Sharing out the kinetic energy in H₇⁶⁺ as a piece of the simple cubic lattice

Nuclei 1–7, each of charge 1, are fixed at (0,0,0), (0,1,0), (0,1,1), (1,0,0), (1,0,1), (1,1,1) and (1,1,2), in units of 0.6. An electron in ℝ³, at distances r₁, …, r₇ from them, has H = −½Δ − 1/r₁ − … − 1/r₇ in atomic units. How well do fragments of fewer than 7 nuclei bound its ground energy E from below?

Bounds are rounded outwards (lower ones down, upper ones up). Gaps, and the percentages of them closed, come from the printed bounds.

The point group Cs makes the sites within {2,4} and {3,5} equivalent. The distances are
site | to 1 | to 2 | to 3 | to 4 | to 5 | to 6 | to 7
1 | 0 | 0.6 | 0.849 | 0.6 | 0.849 | 1.04 | 1.47
2 | 0.6 | 0 | 0.6 | 0.849 | 1.04 | 0.849 | 1.34
3 | 0.849 | 0.6 | 0 | 1.04 | 0.849 | 0.6 | 0.849
6 | 1.04 | 0.849 | 0.6 | 0.849 | 0.6 | 0 | 0.6
7 | 1.47 | 1.34 | 0.849 | 1.34 | 0.849 | 0.6 | 0

If H is an average of Hamiltonians with charges on fewer sites, E is at least the average of their ground energies, since H's ground state is a trial state for each of these fragments. If each fragment's weight is shared among its images under Cs, it's enough to match the total charges 1 on {1}, 2 on {2,4}, 2 on {3,5}, 1 on {6} and 1 on {7}. Single atoms do best with charge 7 each and the weights 1/7, 2/7, 2/7, 1/7 and 1/7, which gives E ≥ −24.5. For more sites, a search with linear programs picks weights, and charges in steps of 0.5. Beyond pairs it skips some sets of sites, favouring the most spread out. Pairs are certified in spheroidal coordinates, larger fragments by Birman–Schwinger.

With nearest-neighbour pairs:
−½Δ − 4/r₁ − 3/r₂ (sites 0.6 apart) ≥ −13.57, weight 1/4
−½Δ − 3/r₂ − 4/r₃ (sites 0.6 apart) ≥ −13.57, weight 5/12
−½Δ − 4/r₃ − 3/r₆ (sites 0.6 apart) ≥ −13.57, weight 1/12
−½Δ − 3/r₆ − 4/r₇ (sites 0.6 apart) ≥ −13.57, weight 1/4
The charges add up: (1/4)(4) = 1 on {1}; (1/4)(3) + (5/12)(3) = 2 on {2,4}; (5/12)(4) + (1/12)(4) = 2 on {3,5}; (1/12)(3) + (1/4)(3) = 1 on {6}; (1/4)(4) = 1 on {7}. So E ≥ −(1/4)(13.57) − (5/12)(13.57) − (1/12)(13.57) − (1/4)(13.57) ≥ −13.57.

With all pairs:
−½Δ − 3.5/r₁ − 3.5/r₆ (sites 1.04 apart) ≥ −10.19, weight 2/7
−½Δ − 3.5/r₂ − 3.5/r₅ (sites 1.04 apart) ≥ −10.19, weight 2/7
−½Δ − 3.5/r₂ − 3.5/r₇ (sites 1.34 apart) ≥ −9.11, weight 2/7
−½Δ − 3.5/r₃ − 3.5/r₅ (sites 0.849 apart) ≥ −11.22, weight 1/7
The charges add up: (2/7)(3.5) = 1 on {1}; (2/7)(3.5) + (2/7)(3.5) = 2 on {2,4}; (2/7)(3.5) + (1/7)(7) = 2 on {3,5}; (2/7)(3.5) = 1 on {6}; (2/7)(3.5) = 1 on {7}. So E ≥ −(2/7)(10.19) − (2/7)(10.19) − (2/7)(9.11) − (1/7)(11.22) ≥ −10.03.

With triples:
−½Δ − 2/r₁ − 2/r₃ − 2/r₅ (sites 0.849, 0.849, 0.849 apart) ≥ −7.60, weight 6/29
−½Δ − 2/r₁ − 2.5/r₃ − 2.5/r₅ ≥ −9.48, weight 1/29
−½Δ − 2.5/r₁ − 2.5/r₃ − 2.5/r₅ ≥ −10.36, weight 6/145
−½Δ − 3/r₁ − 2.5/r₆ − 1.5/r₇ (sites 1.04, 1.47, 0.6 apart) ≥ −8.78, weight 4/29
−½Δ − 2/r₂ − 2/r₄ − 2.5/r₆ (sites 0.849, 0.849, 0.849 apart) ≥ −8.57, weight 38/145
−½Δ − 3/r₂ − 2.5/r₅ − 2.5/r₇ (sites 1.04, 1.34, 0.849 apart) ≥ −9.82, weight 46/145
The charges add up: (6/29)(2) + (1/29)(2) + (6/145)(2.5) + (4/29)(3) = 1 on {1}; (38/145)(4) + (46/145)(3) = 2 on {2,4}; (6/29)(4) + (1/29)(5) + (6/145)(5) + (46/145)(2.5) = 2 on {3,5}; (4/29)(2.5) + (38/145)(2.5) = 1 on {6}; (4/29)(1.5) + (46/145)(2.5) = 1 on {7}. So E ≥ −(6/29)(7.60) − (1/29)(9.48) − (6/145)(10.36) − (4/29)(8.78) − (38/145)(8.57) − (46/145)(9.82) ≥ −8.91.

With quadruples:
−½Δ − 2.5/r₁ − 2/r₃ − 2/r₅ − 2/r₇ (sites 0.849, 0.849, 1.47, 0.849, 0.849, 0.849 apart) ≥ −10.68, weight 1/11
−½Δ − 2.5/r₁ − 1/r₃ − 2/r₆ − 1/r₇ (sites 0.849, 1.04, 1.47, 0.6, 0.849, 0.6 apart) ≥ −7.89, weight 21/110
−½Δ − 2.5/r₁ − 1.5/r₃ − 2/r₆ − 1/r₇ ≥ −8.80, weight 13/110
−½Δ − 1/r₂ − 2/r₃ − 1.5/r₄ − 1.5/r₅ (sites 0.6, 0.849, 1.04, 1.04, 0.849, 0.6 apart) ≥ −7.34, weight 5/22
−½Δ − 1.5/r₂ − 2/r₃ − 2/r₄ − 2/r₅ ≥ −9.90, weight 13/110
−½Δ − 2/r₂ − 2/r₄ − 1.5/r₆ − 2/r₇ (sites 0.849, 0.849, 1.34, 0.849, 1.34, 0.6 apart) ≥ −8.86, weight 14/55
The charges add up: (1/11)(2.5) + (21/110)(2.5) + (13/110)(2.5) = 1 on {1}; (5/22)(2.5) + (13/110)(3.5) + (14/55)(4) = 2 on {2,4}; (1/11)(4) + (21/110)(1) + (13/110)(1.5) + (5/22)(3.5) + (13/110)(4) = 2 on {3,5}; (21/110)(2) + (13/110)(2) + (14/55)(1.5) = 1 on {6}; (1/11)(2) + (21/110)(1) + (13/110)(1) + (14/55)(2) = 1 on {7}. So E ≥ −(1/11)(10.68) − (21/110)(7.89) − (13/110)(8.80) − (5/22)(7.34) − (13/110)(9.90) − (14/55)(8.86) ≥ −8.62.

All 7 nuclei together, with 9 Sturmian shells each, give −8.1730 ≤ E ≤ −8.1670 in 1.2 s. Gaps are measured from −8.1670.
fragments | site sets tried | lower | gap/(−E) | previous gap closed | added time
atoms | 5 | −24.5 | 200% | – | –
nearest-neighbour pairs | 4 | −13.57 | 66% | 67% | 0.4 s
all pairs | 13 | −10.03 | 23% | 66% | 0.4 s
triples | 11 | −8.91 | 9.1% | 60% | 14 s
quadruples | 9 | −8.62 | 5.5% | 39% | 37 s

By weight, the chosen pairs are 1.10 apart, against 0.870 over all 21 pairs. Searching again without one pair and its equivalents takes −10.03 to −10.33 for {2,5}, −10.23 for {1,6}, −10.23 for {2,7} and −10.19 for {3,5}. The pair bound lets each fragment choose its own state, with these uncertified moments:
state | ⟨−½Δ⟩ | ⟨1/r⟩ at 1 | ⟨1/r⟩ at 2,4 | ⟨1/r⟩ at 3,5 | ⟨1/r⟩ at 6 | ⟨1/r⟩ at 7
{1,6}, charges 3.5, 3.5 | 5.45 | 2.23 | – | – | 2.23 | –
{2,5}, charges 3.5, 3.5 | 5.45 | – | 2.23 | 2.23 | – | –
{2,7}, charges 3.5, 3.5 | 5.37 | – | 2.07 | – | – | 2.07
{3,5}, charges 3.5, 3.5 | 5.84 | – | – | 2.44 | – | –
all 7 | 2.6 | 1.47 | 1.51 | 1.67 | 1.77 | 1.16
On average they pay 5.48 of kinetic energy for 15.5 of attraction, where the real state pays 2.6 for 10.8.